A moment hierarchy for spins 1 on a 13-site fragment of the simple cubic lattice

All 13 sites have spin s = 1. H = Σ J Sᵢ·Sⱼ over 18 bonds:
J = 1 on 1–3, 1–5, 2–3, 2–6, 3–7, 4–5, 4–6, 5–7, 6–7, 7–8, 7–9, 7–11, 8–10, 8–12, 9–10, 9–13, 11–12, 11–13
It has 1,594,323 states and 72 site symmetries. Enclose its ground-state energy E₀.

Bounds are rounded outwards (lower ones down, upper ones up). Gaps and percentages come from the printed bounds.

Luttinger–Tisza. As a matrix, J + diag(μ) ⪰ 0 for μ = 2 on {1,2,4,10,12,13}, 3 on {3,5,6,8,9,11} and 6 on {7}. Then H + ½Σ μSᵢ² is a sum of squares, and E₀ ≥ −½Σ μ s(s+1) = −½(6×2×2 + 6×3×2 + 6×2) ≥ −36.000. With s² instead, unentangled states have ⟨H⟩ ≥ −18.000.

Or split H into solvable pieces and their symmetry images, and add up the minima. S(A) sums the spins on the sites A:
  S₃·S(1,2,7) ≥ −1×(3 + 1) = −4 [6 images]
So E₀ ≥ −6×4 = −24. Luttinger–Tisza's optimum would make S₃·S(1,2,7) ≈ −6.0, below its minimum.

From above, couple spins of sizes a and b to c (a ⊗ b → c), step by step. In a coupled state Sᵢ acts as gᵢS(A) (projection theorem), with g = 1 at first. Joining A to B adds the energy K times the product S(A)·S(B), where K = Σ J gᵢgⱼ over the bonds between them:
  Align S(1,2,7) to 3: g = 1/3.
  Align S(5,6) to 2: g = 1/2.
  Align S(9,11) to 2: g = 1/2.
  Align S(10,12) to 2: g = 1/2.
  S(1,2,7) with S₃, 3 ⊗ 1 → 2: product (6 − 12 − 2)/2 = −4, K = 3×1×(1/3) = 1, energy −4; g scales by (12 − 4)/6 = 4/3 and −1/3.
  S(1,2,3,7) with S₄, 2 ⊗ 1 → 3: product (12 − 6 − 2)/2 = 2, K = 0, energy 0; g scales by (6 + 2)/12 = 2/3 and 1/3.
  S(1,2,3,4,7) with S(5,6), 3 ⊗ 2 → 1: product (2 − 12 − 6)/2 = −8, K = 4×1×(8/27)×(1/2) + 2×1×(1/3)×(1/2) = 25/27, energy −200/27; g scales by (12 − 8)/2 = 2 and −1.
  S(1…7) with S(10,12), 1 ⊗ 2 → 3: product (12 − 2 − 6)/2 = 2, K = 0, energy 0; g scales by (2 + 2)/12 = 1/3 and 2/3.
  S(1…7,10,12) with S₈, 3 ⊗ 1 → 2: product (6 − 12 − 2)/2 = −4, K = 1×(16/81) + 2×1×(1/3) = 70/81, energy −280/81; g scales by (12 − 4)/6 = 4/3 and −1/3.
  S(1…8,10,12) with S₁₃, 2 ⊗ 1 → 3: product (12 − 6 − 2)/2 = 2, K = 0, energy 0; g scales by (6 + 2)/12 = 2/3 and 1/3.
  S(1…8,10,12,13) with S(9,11), 3 ⊗ 2 → 1: product (2 − 12 − 6)/2 = −8, K = 2×1×(128/729)×(1/2) + 2×1×(8/27)×(1/2) + 2×1×(1/3)×(1/2) = 587/729, energy −4696/729.
So E₀ ≤ −4 − 200/27 − 280/81 − 4696/729 < −21.305, with S = 1.

Matrix-product states of spin 1 keeping 10, 30 and 74 multiplets (1 s) certify E₀ ≤ −22.684, −22.705 and −22.705. From below, minimize ⟨H⟩ over moments that obey ⟨O†O⟩ ≥ 0 for O in a growing span of operators, and two commutator conditions that any ground state meets. Quadratics are Sᵢ·Sⱼ, Sᵢ×Sⱼ and the symmetric traceless tensors SᵢᵃSⱼᵇ (also with i = j). Gaps are relative to the best trial energy, −22.705:
  the identity and the 13 spins, which is Luttinger–Tisza with the best μ (9 moments, <0.1 s): E₀ ≥ −36.000, gap 59%
  + quadratics on the 18 bonds (52 moments, <0.1 s): E₀ ≥ −23.448, gap 3.3%
  + quadratics on 45 pairs within distance 2 (120 moments, <0.1 s): E₀ ≥ −22.954, gap 1.1%
  + quadratics on all 78 pairs (156 moments, 0.1 s): E₀ ≥ −22.881, gap 0.78%
  + ⟨[H, Sᵢ·Sⱼ×Sₖ]⟩ = 0 (156 moments, <0.1 s): E₀ ≥ −22.864, gap 0.70%
  + ⟨[O†, [H, O]]⟩ ≥ 0 (156 moments, 0.6 s): E₀ ≥ −22.829, gap 0.55%
  + Sᵢ(Sⱼ·Sₖ) and Sᵢ·Sⱼ×Sₖ on connected sites (435 moments, 1 s): E₀ ≥ −22.733, gap 0.12%
So −1.7487 ≤ E₀/13 ≤ −1.7465. Entanglement gains at least −18 + 22.705 = 4.705, and the enclosure's width, 0.028, is 0.60% of that.

The quadratics gain 13.119 in reaching −22.881. That bound falls to −23.744 (7% of the gain lost) without Sᵢ·Sⱼ, falls to −27.432 (35% of the gain lost) without Sᵢ×Sⱼ and falls to −22.884 (under 1% of the gain lost) without the tensors.

Uncertified mean ⟨Sᵢ·Sⱼ⟩ in the last relaxation (trial state in brackets), for 60 of the 78 pairs:
  distance 1: −1.358 (−1.356) on 12 pairs like 1–3, −1.073 (−1.073) on 6 pairs like 3–7
  distance 2: 0.910 (0.911) on 6 pairs like 1–2, 0.901 (0.902) on 6 pairs like 1–7, 0.910 (0.911) on 6 pairs like 3–5, 0.721 (0.726) on 9 pairs like 3–8
  distance 3: −0.892 (−0.895) on 6 pairs like 1–6
  distance 4: 0.719 (0.726) on 9 pairs like 1–10
The pieces' gap of 5.7% arises as the trial state's unrounded correlations give S₃·S(1,2,7) ≈ −3.78 against −4.

With ⟨H⟩ at most the trial energy, quadratics and commutators certify that in any ground state ⟨Sᵢ·Sⱼ⟩, averaged over the 6 pairs like 3–7, is in [−1.098, −1.033], below the unentangled limit −1. Likewise 1.5 ≤ S(S+1) ≤ 2.8, so the total spin is 1. As no loop is frustrated, Lieb–Mattis agrees.